A relativistic kinetic energy with a linear-plus-cubic potential in three dimensions

(a) A particle in three dimensions has H = √(p² + M²) + V with M = 0 and V = r³ + r/4 (ħ = c = 1). Enclose its lowest energy E₀ with angular momentum ℓ = 1.
(b) As in (a), with M = 1/2.
(c) As in (a), with M = 2.

Bounds are rounded outwards (lower ones down, upper ones up), and Kato's constant is rounded down. Gaps and percentages come from the rounded numbers as printed.

(a) Writing ψ = rYf(r), with Y a spherical harmonic, makes f a radial function in 5 dimensions, on which |p| acts as it does there. As e^(−t|p|) preserves positivity, Barta's |p| ≥ (|p|φ)/φ holds for φ > 0. On the Poisson kernel b(b² + r²)^(−3), and on its integral over b, |p| acts as −∂/∂b.

Kato's inequality has the constant π/2 > 25/16 here, so |p| ≥ (25/16)/r. With U = V + (25/16)/r,
  r(U − 21/8) = r⁴ + r²/4 − 21r/8 + 25/16 = (r − 5/6)²(r² + 81r/50 + 9/4) + 7r³/150 + r²/180 ≥ 0
so E₀ ≥ 21/8 = 2.625.

φ = (1 + r²)^(−2) gives |p| ≥ 4/(1 + r²). With U = V + 4/(1 + r²),
  (r² + 1)(U − 25/8) = r⁵ + 5r³/4 − 25r²/8 + r/4 + 7/8 = (r − 5/6)²(r³ + 5r²/3 + 10r/3 + 63/50) + 71r²/5400 + 19r/540 ≥ 0
so E₀ ≥ 25/8 = 3.125.

φ = (36/25 + r²)^(−3) gives |p| ≥ (6 − 5r²/6)/(36/25 + r²). With U = V + (6 − 5r²/6)/(36/25 + r²),
  (25r² + 36)(U − 33/10) = 25r⁵ + 169r³/4 − 310r²/3 + 9r + 156/5 = (r − 9/10)²(25r³ + 45r² + 103r + 1777/60) + 16(r − 33/50)² + 2409/10000 ≥ 0
so E₀ ≥ 33/10 = 3.3.

Upper bound. The state f = e^(−a²r²/2) has ⟨H⟩ = 8a/(3√π) + 8/(√π·a³) + 2/(3√π·a). That is least near a = 1.77, and a = 5/3 gives E₀ ≤ 40/(9√π) + 216/(125√π) + 2/(5√π) = 7394/(1125√π) < 3.709.

So 3.300 ≤ E₀ ≤ 3.709, a gap of 11% of the height above M + min V (3.69). Numerically (uncertified) E₀ ≈ 3.6884. On the same scale the lower bounds 2.625, 3.125 and 3.300 miss it by 29%, 15% and 11%, and the upper by 0.56%.

(b) By Cauchy–Schwarz, √(p² + M²) ≥ k|p| + M√(1 − k²) for 0 ≤ k ≤ 1.

Kato's inequality has the constant π/2 > 25/16 here, so |p| ≥ (25/16)/r. With k = 24/25 and U = V + (24/25)((25/16)/r),
  r(U − 31/12) = r⁴ + r²/4 − 31r/12 + 3/2 = (r − 5/6)²(r² + 5r/3 + 5/9) + (16/9)(r − 19/24)² ≥ 0
so E₀ ≥ 31/12 + 7/50 = 817/300 > 2.72.

φ = (1 + r²)^(−2) gives |p| ≥ 4/(1 + r²). With k = 24/25 and U = V + (24/25)(4/(1 + r²)),
  (r² + 1)(U − 76/25) = r⁵ + 5r³/4 − 76r²/25 + r/4 + 4/5 = (r − 5/6)²(r³ + 5r²/3 + 10r/3 + 5237/5700) + (1127/2565)(r − 17/28)² ≥ 0
so E₀ ≥ 76/25 + 7/50 = 159/50 = 3.18.

φ = (36/25 + r²)^(−3) gives |p| ≥ (6 − 5r²/6)/(36/25 + r²). With k = 24/25 and U = V + (24/25)((6 − 5r²/6)/(36/25 + r²)),
  (25r² + 36)(U − 16/5) = 25r⁵ + 169r³/4 − 100r² + 9r + 144/5 = r(r − 5/6)²(25r² + 125r/3 + 283/3) + (3055/108)(r − 1)² + 7r/108 + 277/540 ≥ 0
so E₀ ≥ 16/5 + 7/50 = 167/50 = 3.34.

Upper bound. The state f = e^(−a²r²/2) has ⟨H⟩ ≤ √(5a²/2 + 1/4) + 8/(√π·a³) + 2/(3√π·a), by concavity of the root. That is least near a = 1.75, and a = 5/3 gives E₀ ≤ √259/6 + 216/(125√π) + 2/(5√π) < 3.89.

So 3.34 ≤ E₀ ≤ 3.89, a gap of 17% of the height above M + min V (3.24). Numerically (uncertified) E₀ ≈ 3.741. On the same scale the lower bounds 2.72, 3.18 and 3.34 miss it by 32%, 17% and 12%, and the upper by 4.6%.

(c) Kato's inequality has the constant π/2 > 25/16 here, so |p| ≥ (25/16)/r. With k = 4/5 and U = V + (4/5)((25/16)/r),
  r(U − 9/4) = r⁴ + r²/4 − 9r/4 + 5/4 = (r − 3/4)²(r² + 3r/2 + 119/80) + (9/20)(r − 23/24)² ≥ 0
so E₀ ≥ 9/4 + 6/5 = 69/20 = 3.45.

φ = (1 + r²)^(−2) gives |p| ≥ 4/(1 + r²). With k = 4/5 and U = V + (4/5)(4/(1 + r²)),
  (r² + 1)(U − 21/8) = r⁵ + 5r³/4 − 21r²/8 + r/4 + 23/40 = (r − 3/4)²(r³ + 3r²/2 + 47r/16 + 15/16) + r/256 + 61/1280 ≥ 0
so E₀ ≥ 21/8 + 6/5 = 153/40 > 3.82.

φ = (25/16 + r²)^(−3) gives |p| ≥ (25/4 − 4r²/5)/(25/16 + r²). With k = 4/5 and U = V + (4/5)((25/4 − 4r²/5)/(25/16 + r²)),
  (16r² + 25)(U − 69/25) = 16r⁵ + 29r³ − 272r²/5 + 25r/4 + 11 = (r − 3/4)²(16r³ + 24r² + 56r + 5667/358) + (242/895)(r − 245/88)² ≥ 0
so E₀ ≥ 69/25 + 6/5 = 99/25 = 3.96.

Upper bound. The state f = e^(−a²r²/2) has ⟨H⟩ ≤ √(5a²/2 + 4) + 8/(√π·a³) + 2/(3√π·a), by concavity of the root. That is least near a = 1.84, and a = 7/4 gives E₀ ≤ √746/8 + 512/(343√π) + 8/(21√π) < 4.48.

So 3.96 ≤ E₀ ≤ 4.48, a gap of 22% of the height above M + min V (2.38). Numerically (uncertified) E₀ ≈ 4.384. On the same scale the lower bounds 3.45, 3.82 and 3.96 miss it by 39%, 24% and 18%, and the upper by 4.0%.